One electron on the bare nuclei of C₄H₅NS (SMILES Nc1cccs1)

The 11 nuclei of C₄H₅NS are fixed by this idealized Z-matrix, in bohr and degrees:
N1
C2 N1 2.55
C3 C2 2.6 N1 127
C4 C3 2.7 C2 112 N1 180
C5 C4 2.6 C3 112 C2 0
S6 C5 3.25 C4 112 C3 0
H7 N1 1.9 C2 120 C3 −20
H8 N1 1.9 C2 118 C3 −165
H9 C3 2.05 C2 123 N1 0
H10 C4 2.05 C3 125 C2 180
H11 C5 2.05 C4 128 C3 180
One nonrelativistic electron in ℝ³ has H = −½Δ − Σ Zᵢ/rᵢ in atomic units. We enclose the deepest levels of this ion, C₄H₅NS⁵¹⁺.

Bounds are rounded outwards (lower ones down, upper ones up). Percentages come from the printed numbers.

Near a nucleus Z, the other 10 attract by Φ + U₁ + U₂ + …, where the multipole Uₗ has the angular mean square (Mₗrˡ)²/(2l+1), so M₁ is the field. Its 1s level should be near e = −Z²/2 − Φ. Distances are shown rounded, but all sums use them unrounded.
S6: Φ = 7/5.03 + 6/3.23 + 2×6/4.86 + 6/3.25 + 1/6.75 + 1/5.24 + 1/6.83 + 1/6.84 + 1/4.63 ≈ 8.412, so e ≈ −136.412. The fields, 0.58 from C2, 0.57 from C5, 0.28 from N1, 0.25 from C3 and 6 more, combine to M₁ = 1.46; M₂ = 0.271 and M₃ = 0.087.

Cutting space into disjoint balls and their exterior, with Neumann conditions, lowers every level. For a nucleus alone in a ball of radius d, the slopes of hydrogen's regular s and p solutions at Zd give floors, in units of Z²: S (d = 0.9) has its first two levels above −0.501×256 and −0.127×256; N (d = 0.7) has no level under −0.508×49; C (d = 0.7) has no level under −0.522×36; H (d = 0.6) has no level under −2.557. In S6's ball the others attract by at most Σ Z/(distance − 0.9) ≈ 7/4.13 + 6/2.33 + 2×6/3.96 + 6/2.35 + 1/5.85 + 1/4.34 + 1/5.93 + 1/5.94 + 1/3.73, which rounds up to 10.9. The exterior's potential is harmonic, so it is lowest on some ball's surface. For each ball, here are that attraction, the floors under its first two levels, and the floor under the potential on its surface.
ball | others | first | second | surface
N1 | 12.6 | −37.5 | – | −22.6
C2 | 17.7 | −36.5 | – | −26.3
C3 | 15.1 | −33.9 | – | −23.7
C4 | 14.4 | −33.2 | – | −23.0
C5 | 15.2 | −34.0 | – | −23.8
S6 | 10.9 | −139.2 | −43.5 | −28.7
H8 (the worst H) | 14.2 | −16.8 | – | −15.9
So at most one level lies under ρ = −43.5, set by S6's second level, and the ground energy is at least −139.2, against −1352 for the united atom. The balls tried give no ρ a full hartree above the 1s levels of C and N, so those aren't enclosed.

With that count, Temple's lower bound lies about σ²/(−43.5 − e) under the energy of a trial function with variance σ². A plain 1s has σ² ≈ M₁²/Z² + 9M₂²/2Z⁴ + 45M₃²/Z⁶. The factor 1 + Σ Uₗ(1/(lZ²) + r/((l+1)Z)), over l ≤ L, cancels those multipoles and gains about 9M₁²/4Z⁴ + 15M₂²/2Z⁶ + 525M₃²/8Z⁸.
S6: σ² ≈ 1.46²/256 + 0.271²/14564 + 0.087²/372827 ≈ 0.0083, and with every remainder bounded it is at most 0.0084, costing 0.0084/92.9 = 9.0×10⁻⁵. Polarizing gains 7.3×10⁻⁵ + 3.3×10⁻⁸ + 1.2×10⁻¹⁰, and leaves σ² ≤ 5.5×10⁻⁶, 6.1×10⁻⁸, 3.9×10⁻⁸ for L = 1, 2, 3.

Temple's and Ritz's bounds take 0.1 s of interval arithmetic. The table has the level's enclosure without polarization, its widths before rounding as L grows, and the best enclosure.
level | near | L=0 | widths at L=1, 2, 3 | best | width/Φ
1 | S6 | [−136.411748, −136.411657] | 6×10⁻⁸, 6×10⁻¹⁰, 4×10⁻¹⁰ | [−136.411730596, −136.411730595] | 1×10⁻⁸%

To more digits S6's e is in [−136.4116571, −136.4116570], so level 1 lies between 7.34×10⁻⁵ and 7.36×10⁻⁵ below it. The balls' −139.2 was 2.0% too low.